The best order of 6 unequal line charges on a ring

6 classical particles move on a circle of radius 1: 3 of kind A (charge q = 1), 1 of kind B (charge q = 2), 1 of kind C (charge q = 3) and 1 of kind D (charge q = 6). A pair at chord distance r adds −qq′ ln r. Find the order in the ground state, and enclose its energy E₀.

Bounds, including the cost of other orders, are rounded outwards (lower ones down, upper ones up), and the closest rival's energy down and its slack up. Percentages come from the printed bounds.

Clusters first. Each pair is best off diametrically opposite, which gives AA 3 × (−0.6931), AB 3 × (−1.3863), AC 3 × (−2.0794), AD 3 × (−4.1589), BC 1 × (−4.1589), BD 1 × (−8.3178), CD 1 × (−12.4766). So E₀ ≥ −49.91. The sum of a triple's three such pair energies has the minimum (certified as below) AAA −1.648 (×1), AAB −2.807 (×3), AAC −4.038 (×3), AAD −7.903 (×3), ABC −6.301 (×3), ABD −11.994 (×3), ACD −16.254 (×3), BCD −20.587 (×1). Each pair lies in 4 triples, and dividing the total by 4 gives E₀ ≥ −42.54. The 15 clusters of 4, divided by 6, give −37.57. The 6 clusters of 5, divided by 4, give −33.84.

In a fixed cyclic order a pair's angle θ stays between 0 and 2π, and with r = 2 sin(θ/2) its energy has a second derivative of at least (1/4)qq′. Under shifts δ with Σqδ = 0, the pairs' Taylor terms ½ × (1/4)qq′(δ − δ′)² add up to (7/4)Σqδ², as Σq = 14. So trial angles with net torques G (per radian) bound their whole order by E ≥ E_trial − Σ (1/7)G²/q. Take AACBAD at 0, 33, 86, 152, 197, 279 degrees. For each later particle, a row gives the distance, the pair energy and the torque on that particle, each calculated from the angles.
A₁ | 0.568, 0.56558, 1.688 | 1.364, −0.931257, 1.6086 | 1.941, −1.325986, 0.2493 | 1.978, −0.682102, −0.0747 | 1.299, −1.569088, −3.5125
A₂ | 0.892, 0.341537, 3.0085 | 1.723, −1.088434, 0.589 | 1.981, −0.683368, 0.0703 | 1.677, −3.103259, −1.9482
C₃ | 1.089, −0.513091, 4.6196 | 1.648, −1.499147, 1.0309 | 1.987, −12.360569, −1.0254
B₄ | 0.765, 0.5348, 2.4142 | 1.79, −6.985707, 2.9915
A₅ | 1.312, −1.629856, 3.4511
particle | G | slack
A₁ | 0.0413 | 0.000244
A₂ | −0.0316 | 0.000143
C₃ | −0.008 | 3.05×10⁻⁶
B₄ | 0.0522 | 0.000195
A₅ | −0.0104 | 1.55×10⁻⁵
D₆ | −0.0435 | 4.51×10⁻⁵
The rows' pair energies sum to −3.942853 − 4.533524 − 14.372807 − 6.450907 − 1.629856. The minimum for AACBAD is therefore in [−30.93060, −30.92994].

trial for AACBAD | lower | upper | gap/(Σ_pairs qq′)
equal spacing | −33.1 | −29.3 | 5.3%
equilibrium rounded to 5° | −30.965 | −30.902 | 0.088%
equilibrium rounded to 1° | −30.93060 | −30.92994 | 0.00092%
equilibrium rounded to 0.1° | −30.9301801 | −30.9301725 | 1.1×10⁻⁵%
Here Σ_pairs qq′ = 72. Measured from the final upper bound, the cluster bounds leave 26%, 16%, 9.2% and 4.0%.

The closest rival, ABACAD, taken at 0, 44, 87, 140, 195, 278, has the torques −0.031, 0.0338, −0.0174, −0.0805, 0.0467, 0.0485, so it can't go below its energy less its slack, −30.92166 − 0.00094 = −30.9226. Certifying all 10 orders (up to rotation and reflection) at their equilibria, in interval arithmetic, took 0.02 s.
rank | order | spacings, each to the nearest degree | E, at least
1 | AACBAD | 33, 53, 66, 45, 82, 81 | −30.9301759
2 | ABACAD | 44, 43, 53, 55, 83, 82 | −30.92206
3 | AABCAD | 32, 43, 66, 56, 83, 81 | −30.9120
4 | AACABD | 33, 53, 53, 44, 96, 81 | −30.9024
5 | AABDAC | 31, 43, 96, 83, 55, 52 | −30.8737
6 | AAACBD | 32, 31, 52, 68, 97, 81 | −30.8713
7 | AABACD | 32, 42, 42, 53, 109, 81 | −30.828
8 | AABADC | 31, 42, 44, 82, 109, 53 | −30.818
9 | AAABCD | 31, 30, 42, 66, 109, 81 | −30.803
10 | AAABDC | 30, 30, 42, 96, 109, 53 | −30.763
The first equilibrium's energy is at most −30.9301758. So −30.9301759 ≤ E₀ ≤ −30.9301758, and the ground state is AACBAD. Any inequivalent order costs at least 0.0081 more, about 0.011% of Σ_pairs qq′.